Certified correlations of the spin-1 Heisenberg J₁–J₂ chain

Each site n ∈ ℤ has a spin Sₙ of length 1 (ħ = 1), and

H = Σₙ [Sₙ·Sₙ₊₁ + 0.5 Sₙ·Sₙ₊₂].

Bound the mean of O = (Sₙ·Sₙ₊₁)², averaged over n, in every ground state, and then other correlations.

Bounds are rounded outwards (lower ones down, upper ones up). Widths come from the printed bounds.

The spectrum of O runs from 1 to 4. A matrix-product state of bond dimension χ = 48 has energy at most U = −1.1412 per site. A ground state of H is a trial state for H + tΣₙO, so if that operator's energy is at least L(t), then t⟨O⟩ ≥ L(t) − U.

For t = 0.25, that operator is the sum of the translates of

K = 0.1 S₁·S₂ + 0.4 S₂·S₃ + 0.4 S₃·S₄ + 0.1 S₄·S₅ + 0.22 S₁·S₃ + 0.06 S₂·S₄ + 0.22 S₃·S₅ + 0.12 (S₂·S₃)² + 0.13 (S₃·S₄)².

The lowest sectors of K begin at −0.776 for total spin 0, −0.834 for 1 and −0.836 for 2. So ⟨O⟩ ≥ (−0.836 + 1.1412)/0.25 ≥ 1.220.

For t = −0.25, take

K = 0.5 S₁·S₂ + 0.5 S₂·S₃ + 0.5 S₁·S₃ − 0.125 (S₁·S₂)² − 0.125 (S₂·S₃)².

The sectors of K begin at −1.75 for total spin 0, −1.75 for 1, −0.25 for 2 and 1.25 for 3. So ⟨O⟩ ≤ (−1.75 + 1.1412)/(−0.25) ≤ 2.436.

Averaged over translations, any state's density matrix on S₁…S₆ has equal marginals on its first and last five spins. Minimizing the energy over all such matrices, at round values of t picked with hindsight from the optimization below, gives:

t | L(t) | ⟨O⟩
−0.2 | −1.5693 | ≤ 2.141
−0.1 | −1.3242 | ≤ 1.830
−0.05 | −1.2418 | ≤ 2.012
0.2 | −0.8956 | ≥ 1.228
0.5 | −0.521 | ≥ 1.240
1 | 0.044 | ≥ 1.185

With t optimized for each side, and shown rounded, the interval closes as follows. Each row rests on separate certificates, which are not printed. At infinite t, H drops out, which leaves a bound on O alone, such as an end of its spectrum. Widths are fractions of the operator's spectral range.

cluster | L(0) | best t (lower, upper) | ⟨O⟩ | width | time
S₁S₂S₃ | −1.50001 | ∞, −0.25 | 1 to 2.436 | 48% | 0.06 s
S₁…S₄ | −1.192 | 0.54, −0.1449 | 1.098 to 2.026 | 31% | 0.1 s
S₁…S₅ | −1.170 | 0.34, −0.1684 | 1.250 to 2.016 | 26% | 0.2 s
S₁…S₆ | −1.170 | 0.34, −0.0975 | 1.250 to 1.830 | 19% | 0.4 s

Without any U, S₁…S₆ allows 1 to 2.880; with U = −0.74999 (χ = 1), 1 to 2.880; with U = −1.111 (χ = 2), 1.180 to 2.103; with U = −1.12 (χ = 4), 1.198 to 2.026; with U = −1.1361 (χ = 8), 1.236 to 1.880.

The same method bounds other means. The last two columns, from the density matrix that gives L(0) and from the trial state, are uncertified.

operator | spectral range | proved on S₁…S₆ | width | at L(0) | trial state
Sₙ·Sₙ₊₁ | 3 | −1.260 to −0.787 | 16% | −0.991 | −1.176
Sₙ·Sₙ₊₂ | 3 | −0.708 to 0.236 | 31% | −0.357 | 0.070
(Sₙ·Sₙ₊₁)² | 3 | 1.250 to 1.830 | 19% | 1.428 | 1.675
Sₙ·Sₙ₊₃ | 3 | 0.086 to 0.990 | 30% | 0.696 | 0.274
Sₙ·Sₙ₊₄ | 3 | −0.881 to 0.196 | 36% | −0.357 | −0.247

The signs of ⟨Sₙ·Sₙ₊₂⟩ and ⟨Sₙ·Sₙ₊₄⟩ stay open.